Temple's inequality by Wick ordering in two dimensions

(a) A particle in two dimensions has H = −∇² + V with V = x⁴/5 + x²y²/2 + y⁴ + x² + 4y² (ħ²/2m = 1). E₀ is its lowest energy. Enclose E₀ from the mean and variance of H in a Gaussian.
(b) As in (a), with V = x⁴/5 + x²y² + y⁴ + x² + 4y².
(c) As in (a), with V = x⁴/5 + 2x²y² + y⁴ + x² + 4y².

Bounds are rounded outwards (lower ones down, upper ones up), and energy variances are rounded up. Gaps and percentages come from the rounded numbers as printed.

(a) The ground state is unchanged by every reversal of coordinates that keeps V; let E₁ be the next such level. With V₀ = 9x²/4 + 25y²/4,
  V − V₀ = (1/5)(x² + 5y²/4 − 25/8)² + (11/16)(y² − 1/2)² − 17/8
V₀'s first such excited state is the one that grows as x² times its Gaussian, at 3/2 + 5/2 + 3 + 3 = 10, so E₁ ≥ 10 − 17/8 = 63/8 = ρ. If E₁ ≥ ρ, then (H − E₀)(H − ρ) ≥ 0, so a state of mean energy η < ρ and variance σ² gives Temple's bounds η − σ²/(ρ − η) ≤ E₀ ≤ η.

If a Gaussian φ² gives x the variance α, the Wick powers :x²: = x² − α, :x³: = x³ − 3αx and :x⁴: = x⁴ − 6αx² + 3α² are orthogonal, with ⟨(:xⁿ:)²⟩ = n!αⁿ. Mixed powers are their products. In them, the constant term of Hφ/φ is η and the rest gives σ².

Take φ = e^(−3x²/4 − 5y²/4), with variances (1/3, 1/5). Then
  Hφ/φ = x⁴/5 + x²y²/2 + y⁴ − 5x²/4 − 9y²/4 + 4
    = (1/5):x⁴: + (1/2):x²y²: + :y⁴: − (3/4):x²: − (53/60):y²: + 503/150
  σ² = (1/5)²(8/27) + (1/2)²(4/225) + (24/625) + (3/4)²(2/9) + (53/60)²(2/25) ≤ 0.243
with 51% of that from :x²:. So η = 503/150 and E₀ ≥ 503/150 − 0.243/(63/8 − 503/150) > 3.2995.

Take φ = e^(−2x²/3 − 7y²/6), with variances (3/8, 3/14). Then
  Hφ/φ = x⁴/5 + x²y²/2 + y⁴ − 7x²/9 − 13y²/9 + 11/3
    = (1/5):x⁴: + (1/2):x²y²: + :y⁴: − (139/630):x²: + (29/1008):y²: + 156539/47040
  σ² = (1/5)²(243/512) + (1/2)²(81/3136) + (243/4802) + (139/630)²(9/32) + (29/1008)²(9/98) ≤ 0.0899
with 56% of that from :y⁴:. So η = 156539/47040 and E₀ ≥ 156539/47040 − 0.0899/(63/8 − 156539/47040) > 3.3080.

So 3.3080 ≤ E₀ ≤ 3.3278, a gap of 0.60% of the zero-point energy. Numerically (uncertified) E₀ ≈ 3.32060. On the same scale the lower bounds 3.2995 and 3.3080 miss it by 0.64% and 0.38%, and the upper bounds 3.3534 and 3.3278 by 0.99% and 0.22%.

(b) With V₀ = 9x²/4 + 25y²/4,
  V − V₀ = (1/5)(x² + 5y²/4 − 25/8)² + (11/16)(y² − 1/2)² + x²y²/2 − 17/8
V₀'s first such excited state is the one that grows as x² times its Gaussian, at 3/2 + 5/2 + 3 + 3 = 10, so E₁ ≥ 10 − 17/8 = 63/8 = ρ.

Take φ = e^(−3x²/4 − 5y²/4), with variances (1/3, 1/5). Then
  Hφ/φ = x⁴/5 + x²y² + y⁴ − 5x²/4 − 9y²/4 + 4
    = (1/5):x⁴: + :x²y²: + :y⁴: − (13/20):x²: − (43/60):y²: + 254/75
  σ² = (1/5)²(8/27) + (4/225) + (24/625) + (13/20)²(2/9) + (43/60)²(2/25) ≤ 0.204
with 46% of that from :x²:. So η = 254/75 and E₀ ≥ 254/75 − 0.204/(63/8 − 254/75) > 3.3412.

Take φ = e^(−2x²/3 − 7y²/6), with variances (3/8, 3/14). Then
  Hφ/φ = x⁴/5 + x²y² + y⁴ − 7x²/9 − 13y²/9 + 11/3
    = (1/5):x⁴: + :x²y²: + :y⁴: − (143/1260):x²: + (109/504):y²: + 158429/47040
  σ² = (1/5)²(243/512) + (81/3136) + (243/4802) + (143/1260)²(9/32) + (109/504)²(9/98) ≤ 0.104
with 49% of that from :y⁴:. So η = 158429/47040 and E₀ ≥ 158429/47040 − 0.104/(63/8 − 158429/47040) > 3.3448.

So 3.3448 ≤ E₀ ≤ 3.3680, a gap of 0.69% of the zero-point energy. Numerically (uncertified) E₀ ≈ 3.36146. On the same scale the lower bounds 3.3412 and 3.3448 miss it by 0.60% and 0.50%, and the upper bounds 3.3867 and 3.3680 by 0.75% and 0.19%.

(c) With V₀ = 9x²/4 + 25y²/4,
  V − V₀ = (1/5)(x² + 5y²/4 − 25/8)² + (11/16)(y² − 1/2)² + 3x²y²/2 − 17/8
V₀'s first such excited state is the one that grows as x² times its Gaussian, at 3/2 + 5/2 + 3 + 3 = 10, so E₁ ≥ 10 − 17/8 = 63/8 = ρ.

Take φ = e^(−3x²/4 − 5y²/4), with variances (1/3, 1/5). Then
  Hφ/φ = x⁴/5 + 2x²y² + y⁴ − 5x²/4 − 9y²/4 + 4
    = (1/5):x⁴: + 2:x²y²: + :y⁴: − (9/20):x²: − (23/60):y²: + 259/75
  σ² = (1/5)²(8/27) + 2²(4/225) + (24/625) + (9/20)²(2/9) + (23/60)²(2/25) ≤ 0.179
with 40% of that from :x²y²:. So η = 259/75 and E₀ ≥ 259/75 − 0.179/(63/8 − 259/75) > 3.412.

So 3.412 ≤ E₀ ≤ 3.454, a gap of 1.2% of the zero-point energy. Numerically (uncertified) E₀ ≈ 3.4369. On the same scale the lower bound misses it by 0.72%, and the upper by 0.50%.